H₄³⁺ as a puckered square: a two-sided bound from Temple's inequality, with the next level bounded by Sturmians

An electron moves around these fixed nuclei, with positions (x, y, z) in bohr:
  1: charge 1 at (0.78, 0, 0.25)
  2: charge 1 at (0, 0.78, −0.25)
  3: charge 1 at (0, −0.78, −0.25)
  4: charge 1 at (−0.78, 0, 0.25)
E is the ground-state energy. In atomic units, without the constant repulsion between the nuclei, H = −∇²/2 + V, where V is the sum over the nuclei of −(charge)/(distance from the nucleus). Write Δ for ∇².
A variational calculation with many Gaussians gives E ≈ −3.0900 (computed). It guides the search, but the proof does not rely on it. The task is to bound E from both sides, without a basis set. Proved bounds are rounded outwards at each step, and the window comes from the printed bounds.

Let E₁ be the next level among states that are even in x and y, as the lowest one is. On these states (H − E)(H − E₁) ≥ 0, as no level lies between. For a trial state with mean ⟨H⟩ < E₁ and variance σ² = ⟨H²⟩ − ⟨H⟩², that gives
  ⟨H⟩ − σ²/(E₁ − ⟨H⟩) ≤ E ≤ ⟨H⟩ (Temple's inequality).
E₁ may be replaced by a proved lower bound that is still above ⟨H⟩, but not by a variational estimate, which is too high. So first bound E₁ from below.

Let T = (k² − ∇²)/2. By the Birman–Schwinger principle, H has as many levels below −k²/2 as −kT⁻¹V has eigenvalues above k. For one nucleus of charge Z, that operator's eigenvalues are Z/n, and its eigenfunctions are the Sturmians of shell n, which are hydrogen-like orbitals that all have the exponent k. Keep the shells n ≤ N on each nucleus, and raise its other eigenvalues to Z/(N + 1). In the inner product ⟨f|T|g⟩, that gives
  −kT⁻¹V ≤ C + F,
where the number C is the sum of Z/(N + 1) over the nuclei, and F is the sum of Z(1/n − 1/(N + 1)) times the projection on each shell that is kept. F has finite rank, so its eigenvalues are those of a small matrix of the Sturmians' overlaps. These are polynomials times exponentials, such as (1 + kR) exp(−kR) for two 1s Sturmians a distance R apart. If C plus F's second largest eigenvalue on these states is at most k, then E₁ ≥ −k²/2. Here are the smallest such k, rounded up, as shells are added:
  N | size of the matrix | C | k | F's two largest eigenvalues | −k²/2, rounded down
  1 | 2 | 2.000 | 2.34 | 0.786, 0.335 | −2.74
  2 | 8 | 1.333 | 1.86 | 1.504, 0.521 | −1.73
  3 | 20 | 1.000 | 1.79 | 1.863, 0.789 | −1.61
At k = 1.79, the condition was verified in interval arithmetic, which proves E₁ ≥ −1.61.

Terms that are alike share a coefficient, and are written as sums:
  Σ is over all the nuclei
  Σ_K is over the pairs (1, 2), (1, 3), (2, 4) and (3, 4), 1.2 apart
  Σ_L is over the pairs (1, 4) and (2, 3), 1.6 apart
  Σ_T is over the triples (1, 2, 3), (2, 1, 4), (3, 1, 4) and (4, 2, 3)
Inside a sum, a, b and d are the electron's distances from the first, second and third nucleus. So |∇a| = 1 and Δa = 2/a, and c = ∇a·∇b is the cosine of the angle between the directions to the two nuclei. Also r² = x² + y² + z².

Now take ψ = P, with P a combination of Slater-like functions, so that Hψ = VP − ΔP/2. The variance is the mean square of Hψ/ψ − ⟨H⟩, the deviation of the local energy. The tables of regions show where that is large, but do not steer the search. Each round scans a fixed list of functions, with exponents and constants sized from the variational calculation, skipping any that are nearly combinations of those in use. Of the candidates that do not raise ⟨H⟩ too far, it keeps the one that gives the least σ². The others shown are sampled afterwards, favouring a low σ² or ⟨H⟩ but leaving out near-ties with the one kept. These rounds are only computed, and the last state is then treated rigorously.

Using the computed E, draw an exponent at random near 0.9√(−2E), and round it. Start with equal orbitals on all the nuclei, P = Σ(exp(−2.4a)).
Then ⟨H⟩ ≈ −2.85 and σ² ≈ 4.9. Temple's correction is about 4.9/1.2 ≈ 4.1.

Round 1. The variance comes from these regions:
  region | probability | share of σ² | mean deviation there
  within 0.5 of a nucleus | 38% | 89% | 1.3
  elsewhere | 62% | 11% | −0.8
Some of the candidates have these Laplacians:
  f = exp(−2.4√(2 + r²)), Δf = (5.76r²/(2 + r²) + 2.4r²/((2 + r²)√(2 + r²)) − 7.2/√(2 + r²)) exp(−2.4√(2 + r²)).
  f = Σ_K(exp(−3a − 3b)), Δf = Σ_K((−6/a − 6/b + 18 + 18c) exp(−3a − 3b)).
  f = Σ_K(exp(−1.2a − 1.2b)), Δf = Σ_K((−2.4/a − 2.4/b + 2.88(1 + c)) exp(−1.2a − 1.2b)).
  f = z² exp(−2.4√(1 + r²))/(1 + r²), Δf = (2/(1 + r²) − 16.8z²/((1 + r²)√(1 + r²)) − 14z²/(1 + r²)² + 5.76r²z²/(1 + r²)² + 12r²z²/((1 + r²)²√(1 + r²)) + 8r²z²/(1 + r²)³) exp(−2.4√(1 + r²)).
With the coefficients that minimize σ² for each of the 62 candidates, the results include:
  function | its coefficient | ⟨H⟩ | σ²
  exp(−2.4√(2 + r²)) | 50 | −3.081 | 0.0547
  Σ_K(exp(−3a − 3b)) | −6.1 | −2.805 | 3.63
  Σ_K(exp(−1.2a − 1.2b)) | −86 | −3.074 | 0.0902
  z² exp(−2.4√(1 + r²))/(1 + r²) | 24 | −2.789 | 3.55
Keep exp(−2.4√(2 + r²)). Rounded, P = Σ(exp(−2.4a)) + 50 exp(−2.4√(2 + r²)).
Then ⟨H⟩ ≈ −3.081 and σ² ≈ 0.055. Temple's correction is about 0.055/1.5 ≈ 0.037.

Round 2. The variance comes from these regions:
  region | probability | share of σ² | mean deviation there
  within 0.5 of a nucleus | 26% | 60% | −0.23
  in between | 73% | 40% | 0.08
  over 2 from every nucleus | 1% | under 0.5% | 0.14
Some of the candidates have these Laplacians:
  f = Σ(a² exp(−6a)), Δf = Σ((6 − 36a + 36a²) exp(−6a)).
  f = Σ_K((a − b) exp(−2.4a) + (b − a) exp(−2.4b)), Δf = Σ_K((2/a − 2/b − 9.6 + 4.8b/a + 5.76a − 5.76b + 4.8c) exp(−2.4a) + (−2/a + 2/b − 9.6 + 4.8a/b − 5.76a + 5.76b + 4.8c) exp(−2.4b)).
  f = Σ(a exp(−2.4a)), Δf = Σ((2/a − 9.6 + 5.76a) exp(−2.4a)).
  f = Σ_L((a² − b²) exp(−4a) + (b² − a²) exp(−4b)), Δf = Σ_L((−24a + 8b²/a + 16a² − 16b² + 16bc) exp(−4a) + (8a²/b − 24b − 16a² + 16ac + 16b²) exp(−4b)).
  f = Σ_K(exp(−2a − 2b)), Δf = Σ_K((−4/a − 4/b + 8 + 8c) exp(−2a − 2b)).
  f = Σ_L(exp(−1.2a − 1.2b)/(a + b)), Δf = Σ_L((−2.4/(a(a + b)) − 2.4/(b(a + b)) + 2.88(1 + c)/(a + b) − 2/(a(a + b)²) − 2/(b(a + b)²) + 4.8(1 + c)/(a + b)² + 4(1 + c)/(a + b)³) exp(−1.2a − 1.2b)).
  f = Σ_K(exp(−0.48a − 1.92b) + exp(−1.92a − 0.48b)), Δf = Σ_K((−0.96/a − 3.84/b + 0.2304(17 + 8c)) exp(−0.48a − 1.92b) + (−3.84/a − 0.96/b + 0.2304(17 + 8c)) exp(−1.92a − 0.48b)).
With the coefficients that minimize σ² for each of the 61 candidates, the results include:
  function | its coefficient | ⟨H⟩ | σ²
  Σ(a² exp(−6a)) | 2.3 | −3.0838 | 0.0425
  Σ_K((a − b) exp(−2.4a) + (b − a) exp(−2.4b)) | 0.18 | −3.0895 | 0.00376
  Σ(a exp(−2.4a)) | 0.30 | −3.0791 | 0.0488
  Σ_L((a² − b²) exp(−4a) + (b² − a²) exp(−4b)) | 0.11 | −3.0856 | 0.0195
  Σ_K(exp(−2a − 2b)) | 2.5 | −3.0860 | 0.0279
  Σ_L(exp(−1.2a − 1.2b)/(a + b)) | 1.2 | −3.0828 | 0.0490
  Σ_K(exp(−0.48a − 1.92b) + exp(−1.92a − 0.48b)) | −4.4 | −3.0896 | 0.00397
Keep Σ_K((a − b) exp(−2.4a) + (b − a) exp(−2.4b)). Rounded, P = Σ(exp(−2.4a)) + 15 exp(−2.4√(2 + r²)) + 0.18 Σ_K((a − b) exp(−2.4a) + (b − a) exp(−2.4b)).
Then ⟨H⟩ ≈ −3.0895 and σ² ≈ 0.0038. Temple's correction is about 0.0038/1.5 ≈ 0.0025.

Round 3. The variance comes from these regions:
  region | probability | share of σ² | mean deviation there
  within 0.5 of a nucleus | 28% | 51% | −0.03
  elsewhere | 72% | 49% | 0.01
Some of the candidates have these Laplacians:
  f = Σ_L(ab exp(−3a − 3b)), Δf = Σ_L((2a/b + 2b/a − 6a(2 + c) − 6b(2 + c) + 2c + 18ab(1 + c)) exp(−3a − 3b)).
  f = Σ_L((a² − b²) exp(−6a) + (b² − a²) exp(−6b)), Δf = Σ_L((−36a + 12b²/a + 36a² − 36b² + 24bc) exp(−6a) + (12a²/b − 36b − 36a² + 24ac + 36b²) exp(−6b)).
  f = z² exp(−2.4√(2 + r²))/(2 + r²), Δf = (2/(2 + r²) − 16.8z²/((2 + r²)√(2 + r²)) − 14z²/(2 + r²)² + 5.76r²z²/(2 + r²)² + 12r²z²/((2 + r²)²√(2 + r²)) + 8r²z²/(2 + r²)³) exp(−2.4√(2 + r²)).
  f = Σ(a² exp(−2.4a)), Δf = Σ((6 − 14.4a + 5.76a²) exp(−2.4a)).
  f = Σ_K(ab exp(−3a − 3b)), Δf = Σ_K((2a/b + 2b/a − 6a(2 + c) − 6b(2 + c) + 2c + 18ab(1 + c)) exp(−3a − 3b)).
With the coefficients that minimize σ² for each of the 58 candidates, the results include:
  function | its coefficient | ⟨H⟩ | σ²
  Σ_L(ab exp(−3a − 3b)) | 4.3 | −3.08979 | 0.00215
  Σ_L((a² − b²) exp(−6a) + (b² − a²) exp(−6b)) | 0.0036 | −3.08947 | 0.00359
  z² exp(−2.4√(2 + r²))/(2 + r²) | −4.0 | −3.08976 | 0.00225
  Σ(a² exp(−2.4a)) | −0.042 | −3.08958 | 0.00306
  Σ_K(ab exp(−3a − 3b)) | 1.7 | −3.08976 | 0.00197
Keep Σ_K(ab exp(−3a − 3b)). Rounded, P = Σ(exp(−2.4a)) + 16 exp(−2.4√(2 + r²)) + 0.16 Σ_K((a − b) exp(−2.4a) + (b − a) exp(−2.4b)) + 1.7 Σ_K(ab exp(−3a − 3b)).
Then ⟨H⟩ ≈ −3.0898 and σ² ≈ 0.0020. Temple's correction is about 0.0020/1.5 ≈ 0.0013.

Round 4. The variance comes from these regions:
  region | probability | share of σ² | mean deviation there
  within 0.5 of a nucleus | 28% | 48% | within ±0.005
  in between | 72% | 51% | within ±0.0005
  over 2 from every nucleus | under 0.5% | 1% | 0.05
Some of the candidates have these Laplacians:
  f = Σ_L(exp(−3a − 3b)), Δf = Σ_L((−6/a − 6/b + 18 + 18c) exp(−3a − 3b)).
With the coefficients that minimize σ² for each of the 57 candidates, the results include:
  function | its coefficient | ⟨H⟩ | σ²
  Σ_L(exp(−3a − 3b)) | 1.4 | −3.08985 | 0.00120
  Σ_T(exp(−0.8a − 0.8b − 0.8d)) | 0.21 | −3.08984 | 0.00133
  Σ_L(exp(−1.2a − 1.2b)/(a + b)) | 0.23 | −3.08984 | 0.00125
  Σ_L((a² − b²) exp(−6a) + (b² − a²) exp(−6b)) | −0.0029 | −3.08979 | 0.00190
  z² exp(−2.4√(2 + r²))/(2 + r²) | −3.0 | −3.08990 | 0.00123
Keep Σ_L(exp(−3a − 3b)). Rounded, P = Σ(exp(−2.4a)) + 17 exp(−2.4√(2 + r²)) + 0.154 Σ_K((a − b) exp(−2.4a) + (b − a) exp(−2.4b)) + 2.3 Σ_K(ab exp(−3a − 3b)) + 1.4 Σ_L(exp(−3a − 3b)).
Then ⟨H⟩ ≈ −3.08985 and σ² ≈ 0.0012. Temple's correction is about 0.0012/1.5 ≈ 8.0×10⁻⁴.
One more round finds a smaller σ², but it is below the search's preset floor on σ², so that state is not kept, and the search stops.

For the last state kept, integration with interval arithmetic on boxes, with separate bounds at the nuclei and far away, gives −3.089914 ≤ ⟨H⟩ ≤ −3.089779 and σ² ≤ 0.00123. Temple's correction is at most 0.00123/1.47 ≤ 8.37×10⁻⁴, which proves −3.090751 ≤ E ≤ −3.089779, a window of 9.7×10⁻⁴.